Raising a lower bound a few operators at a time: the π electrons of boron trifluoride

Boron trifluoride (BF₃, SMILES FB(F)F, with its heavy atoms numbered from the left). We keep 6 electrons in 4 localized RHF/6-31G* orbitals, and freeze the other 26. Filled in the mean field: 1 = p(F1), 2 = p(F3), 3 = p(F4). Empty: 4 = p(B).

Let a_p and b_p remove an up and a down electron from orbital p, and E_pq = a_p†a_q + b_p†b_q. Then H = Σ h_pq E_pq + ½ Σ (pq|rs) (E_pq E_rs − δ_qr E_ps) is defined by these rounded integrals, with h_pq = h_qp and (pq|rs) = (qp|rs) = (rs|pq). Any others are set to zero. That can drop small repulsion integrals. With that and the rounding, this H is only a model of the active space. Energies are in millihartree.
h11 = −2513, h22 = −2513, h33 = −2513, h44 = −1912, h12 = −16, h13 = −16, h14 = 38, h23 = −16, h24 = 38, h34 = 38
(11|11) = 846, (11|22) = 241, (11|33) = 241, (11|44) = 385, (22|22) = 846, (22|33) = 241, (22|44) = 385, (33|33) = 846, (33|44) = 385, (44|44) = 475
(14|14) = 52, (24|24) = 51, (34|34) = 51
(11|12) = −9, (11|13) = −9, (11|14) = −134, (11|23) = 4, (11|24) = 27, (11|34) = 27, (22|12) = −9, (22|13) = 4, (22|14) = 27, (22|23) = −9, (22|24) = −134, (22|34) = 27, (33|12) = 4, (33|13) = −9, (33|14) = 27, (33|23) = −9, (33|24) = 27, (33|34) = −134, (44|12) = 5, (44|13) = 5, (44|14) = 22, (44|23) = 5, (44|24) = 22, (44|34) = 22
(12|14) = 5, (12|24) = 5, (13|14) = 5, (13|34) = 5, (14|24) = 2, (14|34) = 2, (23|24) = 5, (23|34) = 5, (24|34) = 2

E₀ is the lowest energy of this finite-basis H for 6 electrons with total spin 0. ⟨H⟩ is linear in the moments γ_pq = ⟨E_pq⟩ and Γ(pq|rs) = ⟨E_pq E_rs⟩ − δ_qr γ_ps, the spin-free one- and two-electron reduced density matrices (RDMs). As H is real, we can take the state to be real, with γ_pq = γ_qp and Γ(pq|rs) = Γ(rs|pq) = Γ(qp|sr). Minimizing ⟨H⟩ over all values of the moments that meet a chosen set of necessary conditions is a semidefinite program, and gives a lower bound (the variational 2-RDM method, or bootstrap).

Our operators are the excitations E_pq, the triplet excitations M_pq = √6 b_p†a_q, the singlet pairs S_pq = b_q a_p + b_p a_q, the triplet pairs T_pq = √6 a_q a_p, the hole pairs S† and T†, and c_p = √2 a_p and c†. The square roots only clear fractions. Averaging a state over all directions of its spin leaves γ and Γ unchanged, so we always do so, for trial states too. Then γ and Γ determine the averages of our operators' products. Normal ordering gives
⟨E_pq†E_rs⟩ = δ_pr γ_qs + Γ(qp|rs)
⟨M_pq†M_rs⟩ = 3δ_pr γ_qs − Γ(qp|rs) − 2Γ(qs|rp)
⟨S_pq†S_rs⟩ = Γ(pr|qs) + Γ(ps|qr)
⟨T_pq†T_rs⟩ = Γ(pr|qs) − Γ(ps|qr)
For holes, add 2δ_pq w_rs + 2δ_rs w_pq − δ_ps w_rq − δ_rq w_ps to each Γ(pq|rs), where w = δ − γ.

The N-representability conditions that we impose are:
- Sum rules, two for the number of electrons and one for the total spin: Σ γ_pp = 6, Σ_r Γ(pq|rr) = 5γ_pq and Σ_r Γ(pr|rq) = −γ_pq.
- Box bounds: 0 ≤ γ_pp ≤ 2, 0 ≤ Γ(pp|qq) ≤ 4, and any other γ is within ±1 and Γ within ±2.
- ⟨A†A⟩ ≥ 0 for each single operator A above.
- The square O†O has ⟨O†O⟩ ≥ 0 for every real combination O of the operators in a chosen basis, so that their moment matrix ⟨A†B⟩ is positive semidefinite. It has a block for each type of operator, and the constant 1 counts as type E. Complete blocks give the P (S, T), Q (S†, T†) and G (E, M) conditions. With only two holes, Q alone would already be exact.

This H is small enough to diagonalize, so we do that first. To make a trial state, we take the main kets of the exact lowest state, and optimize and round their amplitudes. This trial state, which we don't normalize, gives an upper bound. In its kets, pq creates the singlet pair a_p†b_q† + a_q†b_p†, and pp creates a_p†b_p†.
ψ = 100|11 22 33⟩ − 3|11 22 44⟩ − 3|11 33 44⟩ − 3|22 33 44⟩
Its energy is U ≈ −9652.428, and its correlation energy, counted from its first ket, is 4.4. The orbitals hold 2.00, 2.00, 2.00 and 0.01 electrons, each rounded separately. By the gap we mean U minus the lower bound, and by a gain or loss a rise or fall of the lower bound. We also solve with complete blocks beforehand, and use that bound and E₀ to judge our progress and decide when to stop.

We start with the operators that act only within orbitals {1, 4}:
Block E: 1, E11, E14, E41, E44
Block M: M11, M14, M41, M44
Block S: S11, S14, S44
Block S†: S11†, S14†, S44†
Block T: T14
Block T†: T14†
Block c: c1, c4
Block c†: c1†, c4†
The bound is then −12131.

At each step we look for single operators or small groups that would rule out the current minimizer, and shortlist them, mainly by cheap estimates that use ψ. We try each candidate by solving again, and keep the one that raises the bound most per operator. Those that we show or work through are picked afterwards: the winner, and a sample that favours large gains and violations. Choices are made before rounding, and ties or very near ties are broken arbitrarily. Gains, losses and computed bounds follow from the rounded gaps, so a very small gain or loss shows as zero. Moments, matrix entries, weights and other diagnostics are each rounded from unrounded values, so they can disagree in the last digits, or show as zero when small. Numbers are computed in floating point unless they are called proved. Proved bounds are rounded outwards, and the windows between them come from the printed numbers, as do percentages. By the minimizer we mean the optimal moments, taken near their analytic centre if they aren't unique.

The dual solution is a certificate: it writes ⟨H⟩ as the bound plus nonnegative terms, such as weighted squares. A term's slack is its value in ψ, so the slacks add up to the gap and show where the bound, or ψ, falls short. In a tight certificate, an operator's square can therefore have a large weight only if the operator nearly annihilates ψ. A certificate's split into squares isn't unique, so squares that we quote in different places can come from different splits.

Step 1. The gap is 2479. We try 46 candidates, and show 8.
Slack in each block or other part of the certificate, leaving out any that rounds to zero: box bounds 2476, single operators 3.
Terms with most slack, taking at most one from each block: 265(2 − Γ(22|24)) has 530; 265(2 − Γ(33|34)) has 530.
(a) The minimizer has Γ(11|12) = 2 (0.00 in ψ; coefficient −18 in ⟨H⟩, counting every term with this moment), γ11 = 2.00, Γ(11|11) = 2.00, Γ(11|22) = 4.00 and Γ(12|21) = −2.00. For O = M11 + M21,
⟨O†O⟩ = [3γ11 − 3Γ(11|11)] + [3γ11 − 2Γ(11|22) − Γ(12|21)] − 6Γ(11|12) = 0.00 + 0.00 − 12.00 = −12.00, against less than 0.1 in ψ.
Adding M21 would constrain Γ(11|24), Γ(14|42), Γ(11|12), Γ(12|14) and Γ(12|44), whose box-bound terms have slack 134 + 31 + 21 + 20 + 12 = 218. It gains 144.
(b) The minimizer has Γ(14|42) = −2 (0.00 in ψ; coefficient 4 in ⟨H⟩), Γ(14|43) = −2 (0.00 in ψ; coefficient 4 in ⟨H⟩), Γ(24|43) = −2 (0.00 in ψ; coefficient 4 in ⟨H⟩), γ44 = 0.00, Γ(14|41) = 0.00, Γ(24|42) = 0.00 and Γ(34|43) = 0.00. For O = E14 + E24 + E34,
⟨O†O⟩ = [γ44 + Γ(14|41)] + [γ44 + Γ(24|42)] + [γ44 + Γ(34|43)] + 2Γ(14|42) + 2Γ(14|43) + 2Γ(24|43) = 0.00 + 0.00 + 0.00 − 4.00 − 4.00 − 4.00 = −12.00, against less than 0.1 in ψ.
Adding E24 and E34 would constrain Γ(11|24), Γ(11|34), Γ(24|44), Γ(34|44) and 5 more, whose box-bound terms have slack 134 + 134 + 94 + 94 + 110 = 566. They gain 620, and separately they gain 286 and 286.
(c) The minimizer has Γ(12|44) = −2 (0.00 in ψ; coefficient 10 in ⟨H⟩), γ22 = 2 and Γ(44|44) = 0.00. For O = E12 + E44,
⟨O†O⟩ = [γ22 + Γ(12|21)] + [γ44 + Γ(44|44)] + 2Γ(12|44) = 0.00 + 0.00 − 4.00 = −4.00, against 0.01 in ψ.
Adding E12 would constrain Γ(11|12), Γ(12|14) and Γ(12|44), whose box-bound terms have slack 21 + 20 + 12 = 53. It gains 75.
Gains from other candidates: E24 → 286; E34 → 286; M13 → 75; S24 and S34 → 320; S12† → 46.
We keep E24 and E34. Since E24 puts an electron into the nearly full p(F3), it nearly annihilates ψ, and its square averages to only 0.0018 there. The new certificate has E24 in the square of E24 + 0.17 E11 + 0.006 E41 − 0.34 + …, with weight 326, and its cross terms with E24 supply all of the coefficient 4 of Γ(14|24) in ⟨H⟩.

In tables, O combines the new operators, and perhaps some already in the basis, so that its square has a negative average at the minimizer.

Step 2. The gap is 1859. We try 50 candidates, and show 8.
The off-diagonal moments that lower the minimizer's energy most, relative to ψ, are Γ(22|24) = 2 (0.00 in ψ; coefficient −268 in ⟨H⟩), Γ(33|34) = 2 (0.00 in ψ; coefficient −268 in ⟨H⟩), Γ(22|34) = −2 (0.00 in ψ; coefficient 54 in ⟨H⟩) and Γ(24|33) = −2 (0.00 in ψ; coefficient 54 in ⟨H⟩).
The minimizer has Γ(13|14) = −2 (0.00 in ψ; coefficient 10 in ⟨H⟩), γ11 = 2.00, γ44 = 0.00, Γ(11|33) = 4.00, Γ(11|44) = 0.00, Γ(13|31) = −2.00 and Γ(14|41) = 0. For O = M14 − M31,
⟨O†O⟩ = [3γ44 − 2Γ(11|44) − Γ(14|41)] + [3γ11 − 2Γ(11|33) − Γ(13|31)] + 6Γ(13|14) = 0.00 + 0.00 − 12.00 = −12.00, against less than 0.1 in ψ.
Adding M31 would constrain Γ(13|14) and Γ(13|44), whose box-bound terms have slack 20 + 15 = 35. It gains 35. The new minimizer satisfies this square mainly by moving Γ(13|14) from −2 to 0.00.
Other candidates:
add | O | ⟨O†O⟩ | in ψ | gain
E12, E13, E23 | E13 + E44 + 0.8 E12 + 0.7 E23 | −17 | <0.1 | 853
E22 | E24 − 0.8 E22 + 0.6 E11 | −3.0 | 0.17 | 1328
E43 | E24 + 0.6 E43 | −1.7 | 0.72 | 106
M21 | M14 − M21 | −12 | <0.1 | 35
M32 | M11 − M32 | −12 | <0.1 | 58
S33 | S14 + 0.6 S33 | −3.4 | 1.4 | 117
S33† | S14† + S33† | −8.0 | <0.01 | 120
We keep E22, which counts the electrons in p(F3).

Step 3. The gap is 531. We try 47 candidates, and show 9.
Slack by part: box bounds 528, single operators 1, E 2.
Terms with most slack: 51(2 + Γ(24|24)) has 99; 51(2 + Γ(34|34)) has 99.
Off the diagonal, the energy is lowered most by Γ(24|24) = −2 (−0.06 in ψ; coefficient 51 in ⟨H⟩), Γ(34|34) = −2 (−0.06 in ψ; coefficient 51 in ⟨H⟩) and Γ(22|23) = 1.17 (0.00 in ψ; coefficient −18 in ⟨H⟩).
The minimizer has Γ(12|14) = −2 (0.00 in ψ; coefficient 10 in ⟨H⟩), γ11 = 2.00, γ44 = 0.00, Γ(11|22) = 4.00, Γ(11|44) = 0.00, Γ(12|21) = −2.00 and Γ(14|41) = 0.00. For O = M14 − M21,
⟨O†O⟩ = [3γ44 − 2Γ(11|44) − Γ(14|41)] + [3γ11 − 2Γ(11|22) − Γ(12|21)] + 6Γ(12|14) = 0.00 + 0.00 − 12.00 = −12.00, against less than 0.1 in ψ.
Adding M21 would constrain Γ(12|14) and Γ(12|44), whose box-bound terms have slack 20 + 15 = 35. It gains 35.
Other candidates:
add | O | ⟨O†O⟩ | in ψ | gain
E12, E32 | E12 + E24 + E32 | −12 | <0.1 | 225
E42 | E24 + 0.6 E42 | −1.7 | 0.65 | 105
E43 | E24 + 0.6 E43 | −1.7 | 0.72 | 105
M31 | M14 − M31 | −12 | <0.1 | 35
S24 | S24 + 0.6 S11 | −3.4 | 1.4 | 35
S33 | S14 + 0.6 S33 | −3.4 | 1.4 | 117
S22† | S14† + S22† | −8.0 | <0.01 | 119
T24† | T14† + T24† | −2.0 | 0 | 15
We keep S22†, which puts a singlet pair into p(F3). To see why S22† and S44† go together, note that S22†|11 33 44⟩ = S44†|11 22 33⟩. These kets have amplitudes −3 and 100 in ψ, so they cancel in S22† + 0.03 S44†. Its square averages to 0 in ψ, against 0.0036 for S22† alone. The new certificate has S22† in the square of S22† + 0.06 S44† + …, with weight 222, and its cross terms with S22† supply all of the coefficient 51 of Γ(24|24) in ⟨H⟩.

Step 4. The gap is 412. We try 44 candidates, and show 8.
(a) The minimizer has Γ(13|43) = −2 (0.00 in ψ; coefficient 10 in ⟨H⟩), γ33 = 2.00, γ44 = 0.01, Γ(13|31) = −2.00 and Γ(34|43) = −0.01. For O = E13 + E34,
⟨O†O⟩ = [γ33 + Γ(13|31)] + [γ44 + Γ(34|43)] + 2Γ(13|43) = 0.00 + 0.00 − 4.00 = −4.00, against less than 0.01 in ψ.
Adding E13 would constrain Γ(13|14), Γ(13|43), Γ(13|44) and Γ(13|22), whose box-bound terms have slack 20 + 20 + 15 + 11 = 66. It gains 103.
(b) The minimizer has Γ(13|43) = −2 (0.00 in ψ; coefficient 10 in ⟨H⟩). For A = S14† and B = S33†,
⟨A†A⟩ = 2 − γ11 − γ44 + Γ(11|44) + Γ(14|41) = 0.00
⟨A†B⟩ = 2Γ(13|43) = −4, ⟨B†B⟩ = 4 − 4γ33 + 2Γ(33|33) = 0
So O = A + B has ⟨O†O⟩ = −8.0, against less than 0.01 in ψ.
Adding S33† would constrain Γ(34|34) and Γ(13|43), whose box-bound terms have slack 99 + 20 = 119. It gains 119.
Gains from other candidates: M21 → 35; M31 → 35; M32 → 58; S33 → 113; S23† → 19; T24 → 15.
We keep S33†, which puts a singlet pair into p(F4). Note that S33†|11 22 44⟩ = S44†|11 22 33⟩. These kets have amplitudes −3 and 100 in ψ, so they cancel in S33† + 0.03 S44†. Its square averages to 0 in ψ, against 0.0036 for S33† alone. The new certificate has S33† in the square of S33† + 0.06 S44† + …, with weight 223, and its cross terms with S33† supply all of the coefficient 51 of Γ(34|34) in ⟨H⟩.

Step 5. The gap is 293.0. We try 39 candidates, and show 15.
Terms with most slack: 20(2 + Γ(12|23)) has 41; 20(2 + Γ(12|31)) has 41.
(a) The minimizer has Γ(12|31) = −2 (0.00 in ψ; coefficient 0 in ⟨H⟩) and Γ(12|44) = −2 (0.00 in ψ; coefficient 10 in ⟨H⟩). For A = E12, B = E13 and C = E44,
⟨A†A⟩ = γ22 + Γ(12|21) = 0.00
⟨A†B⟩ = γ23 + Γ(12|31) = −2.33, ⟨B†B⟩ = γ33 + Γ(13|31) = 0.00
⟨A†C⟩ = Γ(12|44) = −2, ⟨B†C⟩ = Γ(13|44) = −2, ⟨C†C⟩ = γ44 + Γ(44|44) = 0.03
So O = A + B + 0.9C has ⟨O†O⟩ = −12, against less than 0.1 in ψ.
Adding E12 and E13 would constrain Γ(12|31), Γ(12|14), Γ(13|14), Γ(12|44) and 2 more, whose box-bound terms have slack 41 + 20 + 20 + 15 + 27 = 123. They gain 219.9, and separately they gain 82.8 and 82.8.
(b) The minimizer has Γ(12|14) = −2 (0.00 in ψ; coefficient 10 in ⟨H⟩), γ11 = 2.00, γ44 = 0.01, Γ(12|21) = −1.99 and Γ(14|41) = −0.01. For O = E14 + E21,
⟨O†O⟩ = [γ44 + Γ(14|41)] + [γ11 + Γ(12|21)] + 2Γ(12|14) = 0.00 + 0.01 − 4.00 = −3.99, against less than 0.01 in ψ.
Adding E21 would constrain Γ(12|14) and Γ(12|44), whose box-bound terms have slack 20 + 15 = 35. It gains 78.4.
(c) The minimizer has Γ(12|14) = −2 (0.00 in ψ; coefficient 10 in ⟨H⟩). For A = M14 and B = M21,
⟨A†A⟩ = 3γ44 − 2Γ(11|44) − Γ(14|41) = 0.01
⟨A†B⟩ = −3Γ(12|14) = 6, ⟨B†B⟩ = 3γ11 − 2Γ(11|22) − Γ(12|21) = 0.02
So O = A − B has ⟨O†O⟩ = −12, against less than 0.1 in ψ.
Adding M21 would constrain Γ(12|14) and Γ(12|44), whose box-bound terms have slack 20 + 15 = 35. It gains 35.3.
Gains from other candidates: E12 → 82.8; E13 → 82.8; E21 and E31 → 198.3; E23 → 78.5; M23 → 58.3; M24 → 15.6; M31 → 35.3; M34 → 15.6; S23 → 7.5; S24 → 34.6; S24 and S34 → 85.2; S24† → 56.5.
We keep E12 and E13. Since E12 puts an electron into the nearly full p(F1), it nearly annihilates ψ, and its square averages to only 0.0018 there. The new certificate has E12 in the square of E12 − 0.19 E24 + 0.019 E41 + 0.06 + …, with weight 269, and its cross terms with E12 supply all of the coefficient 10 of Γ(12|14) in ⟨H⟩.

Step 6. The gap is 73.1. We try 35 candidates, and show 7.
(a) The minimizer has Γ(23|43) = −2 (0.00 in ψ; coefficient 10 in ⟨H⟩), γ22 = 1.99, γ33 = 1.99, γ44 = 0.03, Γ(22|44) = 0.05, Γ(24|42) = −0.02 and Γ(33|33) = 1.99. For O = S24† + S33†,
⟨O†O⟩ = [2 − γ22 − γ44 + Γ(22|44) + Γ(24|42)] + [4 − 4γ33 + 2Γ(33|33)] + 4Γ(23|43) = 0.01 + 0.02 − 8.00 = −7.97, against less than 0.01 in ψ.
Adding S24† would constrain Γ(23|43), whose box-bound term has slack 20. It gains 27.3.
(b) The minimizer has Γ(23|32) = −1.99 and Γ(34|43) = −0.02. For O = E23 + E34,
⟨O†O⟩ = [γ33 + Γ(23|32)] + [γ44 + Γ(34|43)] + 2Γ(23|43) = 0.00 + 0.01 − 4.00 = −3.99, against less than 0.01 in ψ.
Adding E23 would constrain Γ(23|43), Γ(23|44) and Γ(11|23), whose box-bound terms have slack 20 + 7 + 3 = 30. It gains 36.3.
Gains from other candidates: E32 → 36.3; M23 → 10.3; S23 → 7.4; S13† → 6.4; S34† → 27.3.
We keep E23, which moves an electron from p(F4) to p(F3). The new certificate has E23 in the square of E13 + 0.97 E24 + 0.71 E23 + 0.59 E34 + …, with weight 12, and its cross terms with E23 supply all of the coefficient 10 of Γ(23|43) in ⟨H⟩.

Step 7. The gap is 36.8. We try 37 candidates, and show 8.
Off the diagonal, the energy is lowered most by Γ(23|24) = −2 (0.00 in ψ; coefficient 10 in ⟨H⟩), Γ(11|14) = 0.034 (0.000 in ψ; coefficient −268 in ⟨H⟩), Γ(24|34) = −2 (0.00 in ψ; coefficient 4 in ⟨H⟩) and Γ(33|34) = 0.014 (0.000 in ψ; coefficient −268 in ⟨H⟩).
add | O | ⟨O†O⟩ | in ψ | gain
E32 | E24 + E32 | −4.0 | <0.01 | 24.5
E42 | E34 + 0.6 E42 | −1.7 | 0.72 | 28.6
M21 | M14 − M21 | −0.74 | 0.011 | 1.2
M24, M32 | M24 − M32 | −12 | <0.1 | 20.3
M24, M32, M43 | M24 − 0.8 M32 − 0.4 M43 | −13 | 1.0 | 28.0
S23 | S44 + 0.8 S23 | −5.1 | 1.3 | 7.4
S24† | S11† + S24† | −0.51 | 0.004 | 2.5
S34† | S22† + S34† | −8.0 | <0.01 | 25.6
We keep E42, which moves an electron from p(F3) to p(B). Note that E24|11 33 44⟩ = E42|11 22 33⟩. These kets have amplitudes −3 and 100 in ψ, so they cancel in E24 + 0.03 E42. Its square averages to 0 in ψ, against 0.0018 for E24 alone. The new certificate has E42 in the square of E24 − 0.48 E22 + 0.46 E23 + 0.06 E42 + 0.8 + …, with weight 183, and its cross terms with E42 supply all of the coefficient 10 of Γ(23|24) in ⟨H⟩.

Step 8. The gap is 8.17. We try 35 candidates, and show 9.
(a) The minimizer has Γ(23|24) = −0.091 (0.00 in ψ; coefficient 10 in ⟨H⟩), γ22 = 1.995, γ33 = 1.99, γ44 = 0.02, Γ(22|22) = 1.99, Γ(33|44) = 0.03 and Γ(34|43) = −0.01. For O = S22† + S34†,
⟨O†O⟩ = [4 − 4γ22 + 2Γ(22|22)] + [2 − γ33 − γ44 + Γ(33|44) + Γ(34|43)] + 4Γ(23|24) = 0.00 + 0.01 − 0.36 = −0.35, against 0.004 in ψ.
Adding S34† gains 6.24.
(b) The minimizer has Γ(12|23) = −0.39 (0.00 in ψ; coefficient 0 in ⟨H⟩), Γ(12|21) = −1.99 and Γ(23|32) = −1.99. For O = E12 + E32,
⟨O†O⟩ = [γ22 + Γ(12|21)] + [γ22 + Γ(23|32)] + 2Γ(12|23) = 0.01 + 0.01 − 0.78 = −0.76, against 0.004 in ψ.
Adding E32 gains 4.96.
(c) The minimizer has γ11 = 1.99, Γ(11|33) = 3.97, Γ(13|22) = 0.19 and Γ(13|31) = −1.98. For O = M22 − M31,
⟨O†O⟩ = [3γ22 − 3Γ(22|22)] + [3γ11 − 2Γ(11|33) − Γ(13|31)] + 2[2Γ(12|23) + Γ(13|22)] = 0.02 + 0.01 − 1.18 = −1.15, against 0.01 in ψ.
Adding M22 and M31 gains 4.81, and separately they gain 0.02 and 4.62.
Gains from other candidates: E21 → 5.11; M13 and M33 → 4.79; M21 → 1.16; M33 → 0.02; T34† → 4.49; c3† → 4.13.
We keep S34†, which puts a singlet pair into p(F4) and p(B). The new certificate has S34† in the square of S34† − 0.33 S33† + 0.16 S14† + 0.01 S22† + …, with weight 215, and its cross terms with S34† supply 8.8 of the coefficient 10 of Γ(23|24) in ⟨H⟩.

Step 9. The gap is 1.928. We try 33 candidates, and show 6.
add | O | ⟨O†O⟩ | in ψ | gain
E21 | E14 + E21 | −0.16 | 0.004 | 1.154
E32 | E12 + E32 | −0.073 | 0.0036 | 0.677
M21 | M14 − M21 | −0.47 | 0.011 | 0.686
S24 | S24 + 0.7 S44 + 0.07 S11 | −0.012 | 0.017 | 0.200
S24† | S11† + S24† | −0.32 | 0.004 | 1.108
T34† | T14† + T34† | −0.052 | 0 | 0.544
We keep E21, which moves an electron from p(F1) to p(F3).

Step 10. The gap is 0.774. We try 30 candidates, and show 9.
Slack by part: E 0.73, S† 0.04.
(a) The minimizer has Γ(14|34) = −0.05 (0.00 in ψ; coefficient 4 in ⟨H⟩) and Γ(12|32) = −0.0013 (0.0000 in ψ; coefficient 0 in ⟨H⟩). For A = S13†, B = S22† and C = S44†,
⟨A†A⟩ = 2 − γ11 − γ33 + Γ(11|33) + Γ(13|31) = 0
⟨A†B⟩ = 2Γ(12|32) = −0.0027, ⟨B†B⟩ = 4 − 4γ22 + 2Γ(22|22) = 0.005
⟨A†C⟩ = 2Γ(14|34) = −0.09, ⟨B†C⟩ = 2Γ(24|24) = −0.14, ⟨C†C⟩ = 4 − 4γ44 + 2Γ(44|44) = 3.98
So O = A + 0.8B + 0.05C has ⟨O†O⟩ = −0.011, against 0.0027 in ψ.
Adding S13† gains 0.100.
(b) The minimizer has Γ(22|24) = 0.012 (0.000 in ψ; coefficient −268 in ⟨H⟩). For A = S24† and B = S22†,
⟨A†A⟩ = 2 − γ22 − γ44 + Γ(22|44) + Γ(24|42) = 0.0020
⟨A†B⟩ = −2γ24 + 2Γ(22|24) = 0.0071, ⟨B†B⟩ = 4 − 4γ22 + 2Γ(22|22) = 0.005
So O = A − 0.8B has ⟨O†O⟩ = −0.0062, against 0.0023 in ψ.
Adding S24† gains 0.383.
(c) The minimizer has γ44 = 0.0075 (0.0054 in ψ). For A = T14† and B = T34†,
⟨A†A⟩ = 6 − 3γ11 − 3γ44 + Γ(11|44) − Γ(14|41) = 0
⟨A†B⟩ = −3γ13 + Γ(13|44) − Γ(14|43) = −0.0036, ⟨B†B⟩ = 6 − 3γ33 − 3γ44 + Γ(33|44) − Γ(34|43) = 0
So O = A + B has ⟨O†O⟩ = −0.0072, against 0 in ψ.
Adding T34† gains 0.048.
Gains from other candidates: E43 → 0.265; M24 → 0.072; M32 → 0.006; M34 and M43 → 0.107; S12† → 0.021; T24† → 0.000.
We keep S24†, which puts a singlet pair into p(F3) and p(B). The new certificate has S24† in the square of S22† − 0.41 S24† + 0.06 S34† − 0.01 S11† + …, with weight 192, and its cross terms with S24† supply 3.1 of the coefficient 10 of Γ(12|14) in ⟨H⟩.

Step 11. The gap is 0.391. We try 28 candidates, and show 7.
Slack by part: E 0.368, S† 0.023.
(a) The minimizer has Γ(13|24) = −0.007 (0.000 in ψ; coefficient 0 in ⟨H⟩) and Γ(14|23) = −0.007 (0.000 in ψ; coefficient 0 in ⟨H⟩). For A = S12† and B = S34†,
⟨A†A⟩ = 2 − γ11 − γ22 + Γ(11|22) + Γ(12|21) = 0
⟨A†B⟩ = Γ(13|24) + Γ(14|23) = −0.014, ⟨B†B⟩ = 2 − γ33 − γ44 + Γ(33|44) + Γ(34|43) = 0.000
So O = A + B has ⟨O†O⟩ = −0.028, against 0 in ψ.
Adding S12† gains 0.004.
(b) The minimizer has Γ(24|34) = −0.04 (0.00 in ψ; coefficient 4 in ⟨H⟩). For A = S23†, B = S11† and C = S44†,
⟨A†A⟩ = 2 − γ22 − γ33 + Γ(22|33) + Γ(23|32) = 0
⟨A†B⟩ = 2Γ(12|13) = −0.0016, ⟨B†B⟩ = 4 − 4γ11 + 2Γ(11|11) = 0.004
⟨A†C⟩ = 2Γ(24|34) = −0.09, ⟨B†C⟩ = 2Γ(14|14) = −0.12, ⟨C†C⟩ = 4 − 4γ44 + 2Γ(44|44) = 3.99
So O = A + 0.8B + 0.05C has ⟨O†O⟩ = −0.0086, against 0.0027 in ψ.
Adding S23† gains 0.075.
Gains from other candidates: E43 → 0.239; M31 → 0.000; M32 → 0.004; M43 → 0.061; S13, S23 and S33 → 0.064.
We keep E43, which moves an electron from p(F4) to p(B). Note that E34|11 22 44⟩ = E43|11 22 33⟩. These kets have amplitudes −3 and 100 in ψ, so they cancel in E34 + 0.03 E43. Its square averages to 0 in ψ, against 0.0018 for E34 alone. The new certificate has E43 in the square of E34 + 0.1 E24 + 0.1 E14 + 0.03 E43 + …, with weight 307, and its cross terms with E43 supply 18 of the coefficient 51 of Γ(34|34) in ⟨H⟩.

With 13 operators added, the bound is −9652.580 and the gap is 0.152. We stop here, because little is left to gain in this way.

Gains from completing one block: E → 0.012; M → 0.090; S → 0.000; S† → 0.090; T → 0.000; T† → 0.005.
Completing every block, which gives all of P, Q and G, would leave a gap of 0.062. Adding the T1 and T2 conditions as well, ⟨O†O + OO†⟩ ≥ 0 for every cubic O, would leave 0.062.

To see which of the first 10 choices still matter, we take each out of the final basis in turn:
operators | gain when added | loss if removed now
E24, E34 | 620 | 9.40
E22 | 1328 | 0.007
S22† | 119 | 3.68
S33† | 119 | 3.06
E12, E13 | 219.9 | 5.45
E23 | 36.3 | 5.27
E42 | 28.6 | 0.250
S34† | 6.24 | 0.951
E21 | 1.154 | 0.289
S24† | 0.383 | 0.357

A cheaper search takes the candidate with the highest score per operator at each step, without trying the others. Let −v be the lowest eigenvalue that the candidate's block would have at the minimizer, and s the average in ψ of that eigenvector's square. To offset the factors √6, we divide the violations in blocks M, T and T† by 3 before comparing them. From the same start, each score picks up to 13 operators, and stops sooner if it finds no candidate that fits. These are its picks, and the gap after each:
By the violation v: S24 → 2334; S34 → 2159; S22 → 1551; S33 → 986; S23 → 912; S12 → 609; S13 → 316; S22† and S33† → 264.5; S23† → 207.9; E12 → 203.7; E13 → 193.9; E23 → 183.5.
By the relative violation v/(v + s): M23 → 2381; M22 → 2381; M32 → 2363; M21 → 2163; T12† → 2127; T13† → 2127; T23† → 2097; T24† → 2097; T34† → 2097; M12 → 2001; S24 → 1946; E31 → 1838; M13 → 1710.
By their product v²/(v + s): S24 → 2334; S34 → 2159; S22 → 1551; S33 → 986; S12†, S13† and S23† → 817; S23 → 238.5; S22† and S33† → 103.1; E24 → 99.2; E34 → 92.3; S24† → 0.533.
The search above left 0.152 after 13 operators.

The sum-of-squares certificate for the conditions that we chose, rounded to rational numbers and verified in exact arithmetic, proves E₀ ≥ −9652.581. These are some of its main squares:
weight | operator | slack
310 | E34 + 0.05 E14 + 0.05 E24 + 0.03 + … | 0.022
290 | S33† − 0.28 S34† + 0.03 S44† + … | 0.003
245 | S22† + 0.36 S11† − 0.31 S24† + 0.04 S44† + … | 0.001
207 | S11† − 0.36 S14† + 0.13 S24† + 0.03 S44† + … | 0.0001
199 | E14 + 0.08 E24 − 0.04 E11 + 0.07 + … | 0.017
196 | E24 − 0.06 E22 + 0.05 E12 + 0.11 + … | 0.016
Note that S11†|22 33 44⟩ = S44†|11 22 33⟩. These kets have amplitudes −3 and 100 in ψ, so they cancel in S11† + 0.03 S44†. Its square averages to 0 in ψ, against 0.0036 for S11† alone.

With the trial state, we have proved −9652.581 ≤ E₀ ≤ −9652.428, a window of 0.153, or 3.5% of ψ's correlation energy. Our earlier diagonalization gave E₀ ≈ −9652.490, so the lower bound is off by 0.091 and the upper by 0.062.